Proving the ground-state spin of a complete bipartite graph of 3 and 5 sites as a site energy varies

The eight sites have one orbital each, and the 15 bonds are 3–4, 1–4, 1–5, 1–6, 1–7, 1–8, 2–4, 2–5, 2–6, 2–7, 2–8, 3–5, 3–6, 3–7 and 3–8. The Hamiltonian is H = −t Σ hᵢⱼ + U Σ nᵢ↑nᵢ↓ + V Σ (nᵢ − 1)(nⱼ − 1), where hᵢⱼ = Σσ (c†ᵢσ cⱼσ + h.c.) hops along a bond. Here t = 1, U = 12 and V = 3 on the bonds, so energies are in units of t.

Let H(λ) be this Hamiltonian with the energy of site 1 lowered by λ. E(S) is the finite model's lowest energy with four electrons and total spin S. Which spin is lowest at each point of 3 ≤ λ ≤ 6?

Lower bounds are rounded down, intervals where the spin is proved are rounded inwards, and those that contain a crossing outwards. Percentages come from the printed intervals.

Values on a grid prove nothing in between, but each E is a minimum of functions linear in λ, and so is concave. It therefore lies above the chord through any two lower bounds, between their points, and below the straight line ⟨H(λ)⟩ of any one trial state, whose slope is that state's occupation of the shifted sites, with a minus sign. The lower bounds below come from verified Cholesky factorizations (the numbers of multiplets are 336 for S = 0 and 378 for S = 1; 0.4 s in all), and the lines from the lowest state at each point, rounded upwards.

λ | E(0) ≥ | line above E(0) | E(1) ≥ | line above E(1) | other spins ≥
3 | −11.2444 | −5.9573 − 1.7623λ | −11.3621 | −6.3798 − 1.6607λ | −4.3418
4.5 | −13.9530 | −5.6652 − 1.8417λ | −13.9717 | −5.8632 − 1.8018λ | −5.8078
5 | −14.8785 | −5.5793 − 1.8598λ | −14.8800 | −5.7286 − 1.8302λ | −6.2980
5.1 | −15.0646 | −5.5628 − 1.863λ | −15.0633 | −5.7037 − 1.8351λ | −6.3961
6 | −16.7532 | −5.4252 − 1.8879λ | −16.7321 | −5.5059 − 1.871λ | −7.2799

The lines above E(1) from λ = 3 and 4.5 meet at λ ≈ 3.6612, at a height of −12.4600. The nearest rival chord, under E(0), is at −12.4384 there and clears both ends too, so S = 1 on that whole interval. Between λ = 5 and 5.1, the chord under E(0) minus the line −5.7286 − 1.8302λ above E(1) goes from 0.0011 to −0.00198, which gives S = 1 from 5 up to 5.035. The points were chosen one at a time, each near the middle of a long stretch that was still open. Using every interval's chords and the lines from its two ends, they decide this much:

point added | proved | share of the range left open
3 and 6 | S = 1 on (3, 3.66); S = 0 on (5.8, 6) | 71%
5 | S = 1 on (3, 3.75) and (4.92, 5.02); S = 0 on (5.23, 6) | 46%
4.5 | S = 1 on (3, 5.02); S = 0 on (5.23, 6) | 7.0%
5.1 | S = 1 on (3, 5.035); S = 0 on (5.064, 6) | 0.97%

The triplet and the singlet cross somewhere in 5.035 ≤ λ ≤ 5.064. At λ = 5 their lines' slopes are −1.8302 and −1.8598, so raising λ favours the singlet.